Temple and Schur bounds for Mn₅ as an edge-capped square

Sites 1, 2 are Mn⁴⁺ (s = 3/2); sites 3, 4 are Mn²⁺ (s = 5/2); site 5 is Mn³⁺ (s = 2). H = Σ J Sᵢ·Sⱼ over 6 bonds (model values, cm⁻¹):
J = 80 on 2–5
J = 60 on 1–5
J = −20 on 1–2
J = 8 on 1–4, 2–3
J = 2 on 3–4
Bound E(S), the lowest energy of total spin S, and find the ground state's spin.

Bounds are rounded outwards (lower ones down, upper ones up), and the squared elements w and the terms of Schur's sum are rounded up. Errors and differences come from the printed numbers.

With S(…) summing spins, H is H₀ = −20 S₁·S₂ + 60 S(1,2)·S₅ + 2 S₃·S₄ plus V = 8 S₁·S₄ + 8 S₂·S₃ + 20 S₂·S₅. If S(1,2), S(1,2,5) and S(3,4) have spins a, b and c, H₀ has Kambe's levels ε = −40 a(a+1) + 30 b(b+1) + c(c+1) − 122.5. Piece by piece,
  8 S₂·S(3,5) ≥ −8×(3/2)×(9/2 + 1) = −66
  8 S₁·S₄ ≥ −8×(3/2)×(5/2 + 1) = −42
  12 S₂·S₅ ≥ −12×(3/2)×(2 + 1) = −54
Pairs in several pieces get their full J: 12 + 8 = 20 on 2–5. So V ≥ −66 − 42 − 54 = −162.

By Weyl, a sector's nth level is at least its nth ε − 162; ρ is this bound for n = 2. Its first Kambe state has ⟨H⟩ = η ≥ E, where each bond of V adds J × projection factors × the dot product of the groups it joins. V's squared elements w to other states follow from 6j symbols, and only nonzero ones are listed. Temple gives E ≥ η − Σw/(ρ − η) if η < ρ. The Schur complement gives E ≥ L if L < ρ and Σ w/(ε − 162 − L) ≤ η − L.

S = 0, 14 multiplets: (a, b, c) = (3, 1, 1) at ε = −540.5, (3, 2, 2) at −416.5, (2, 0, 0) at −362.5, (2, 1, 1) at −300.5, …
  η = −540.5 + 8×(1/2)×(−2) + 8×(1/2)×(−2) + 20×(1/2)×(−8) = −636.5, and ρ = −578.5.
  To (2, 0, 0) at −362.5: w = (8 + 8)²×49/16 = 784
  To (2, 1, 1) at −300.5: w = (8 − 8 + 2×20)²×7/40 = 280
  To (2, 2, 2) at −176.5: w = (8 + 8)²×4/25 = 40.96
  Temple: E ≥ −636.5 − 1104.96/58 ≥ −655.56.
  Schur: L = −644.7 works, as 784/120.2 + 280/182.2 + 40.96/306.2 ≤ 6.523 + 1.537 + 0.134 = 8.194 ≤ 8.2.

S = 1, 39 multiplets: (a, b, c) = (3, 1, 0) at ε = −542.5, (3, 1, 1) at −540.5, (3, 1, 2) at −536.5, (3, 2, 1) at −420.5, …
  η = −542.5 + 0 + 0 + 20×(1/2)×(−8) = −622.5, and ρ = −702.5.
  To (2, 0, 1) at −360.5: w = (8 + 8)²×49/48 < 261.4
  To (2, 1, 0) at −302.5: w = 20²×7/10 = 280
  To (2, 1, 1) at −300.5: w = (8 + 8)²×49/48 < 261.4
  To (2, 2, 1) at −180.5: w = (8 + 8)²×7/48 < 37.34
  Temple fails, as η ≥ ρ.
  Schur: L = −702.51 works, as 261.4/180.01 + 280/238.01 + 261.4/240.01 + 37.34/360.01 ≤ 1.453 + 1.177 + 1.09 + 0.104 = 3.824 ≤ 80.01. Only L < ρ stops L from rising, although V doesn't couple the first state to the second.

S = 2, 56 multiplets: (a, b, c) = (3, 1, 1) at ε = −540.5, (3, 1, 2) at −536.5, (3, 1, 3) at −530.5, (3, 2, 0) at −422.5, …
  η = −540.5 + 8×(1/2) + 8×(1/2) + 20×(1/2)×(−8) = −612.5, and ρ = −698.5.
  To (3, 2, 1) at −420.5: w = (8 + 8)²×9/40 = 57.6
  To (2, 0, 2) at −356.5: w = (8 + 8)²×28/25 = 286.72
  To (2, 1, 1) at −300.5: w = (8 − 8 − 4×20)²×7/160 = 280
  To (2, 1, 2) at −296.5: w = (8 + 8)²×21/25 = 215.04
  To (2, 2, 0) at −182.5: w = (8 + 8)²×7/80 = 22.4
  To (2, 2, 2) at −176.5: w = (8 + 8)²×7/125 = 14.336
  Temple fails, as η ≥ ρ.
  Schur: L = −698.51 works, as 57.6/116.01 + 286.72/180.01 + 280/236.01 + 215.04/240.01 + 22.4/354.01 + 14.336/360.01 ≤ 0.497 + 1.593 + 1.187 + 0.896 + 0.064 + 0.04 = 4.277 ≤ 86.01. Only L < ρ stops L from rising, although V doesn't couple the first state to the second.

S = 3, 62 multiplets: (a, b, c) = (3, 1, 2) at ε = −536.5, (3, 1, 3) at −530.5, (3, 1, 4) at −522.5, (3, 2, 1) at −420.5, …
  η = −536.5 + 8×(1/2)×2 + 8×(1/2)×2 + 20×(1/2)×(−8) = −600.5, and ρ = −692.5.
  To (3, 2, 2) at −416.5: w = (8 + 8)²×3/5 = 153.6
  To (2, 0, 3) at −350.5: w = (8 + 8)²×81/80 = 259.2
  To (2, 1, 2) at −296.5: w = (8 − 8 − 2×20)²×7/40 = 280
  To (2, 1, 3) at −290.5: w = (8 + 8)²×27/40 = 172.8
  To (2, 2, 1) at −180.5: w = (8 + 8)²×12/125 = 24.576
  To (2, 2, 3) at −170.5: w = (8 + 8)²×243/7000 < 8.887
  Temple fails, as η ≥ ρ.
  Schur: L = −692.51 works, as 153.6/114.01 + 259.2/180.01 + 280/234.01 + 172.8/240.01 + 24.576/350.01 + 8.887/360.01 ≤ 1.348 + 1.44 + 1.197 + 0.72 + 0.071 + 0.025 = 4.801 ≤ 92.01. Only L < ρ stops L from rising, although V doesn't couple the first state to the second.

Diagonalization certifies −641.1847 ≤ E(0) ≤ −641.1846. Errors from that upper end, relative to η − E ≈ −636.5 + 641.1846 = 4.6846, with Schur and Ritz keeping the lowest Kambe states exactly:
  Weyl: ≥ −702.5 (1309%)
  Temple: ≥ −655.56 (307%)
  1 state: ≥ −644.7 (75%), ≤ −636.5 (100%)
  2 states: ≥ −644.72 (75%), ≤ −636.50 (100%)
  3 states: ≥ −641.84 (14%), ≤ −640.10 (23%)
  5 states: ≥ −641.220 (0.76%), ≤ −641.07 (2.4%)
  9 states: ≥ −641.1847 (<0.01%), ≤ −641.1846 (<0.01%)
Schur's bound holds at every size, but need not rise with it.
Second-order perturbation theory, −636.5 − 784/178 − 280/240 − 40.96/364 ≈ −642.18, is too low by 21% of η − E.

For other spins Weyl gives E(4) ≥ −692.5 from (3, 1, 3), E(5) ≥ −684.5 from (3, 1, 4), E(6) ≥ −674.5 from (3, 1, 5), E(7) ≥ −554.5 from (3, 2, 5), and no less for the rest. Schur improves that to E(4) ≥ −684.51, E(5) ≥ −674.51 and E(6) ≥ −580.41. That leaves S = 0, 1, 2, 3, 4 and 5 open. With every sector diagonalized, E(3) ≤ −647.05 and any other spin has E ≥ −646.873, so 3 is lowest, by at least 0.177 cm⁻¹.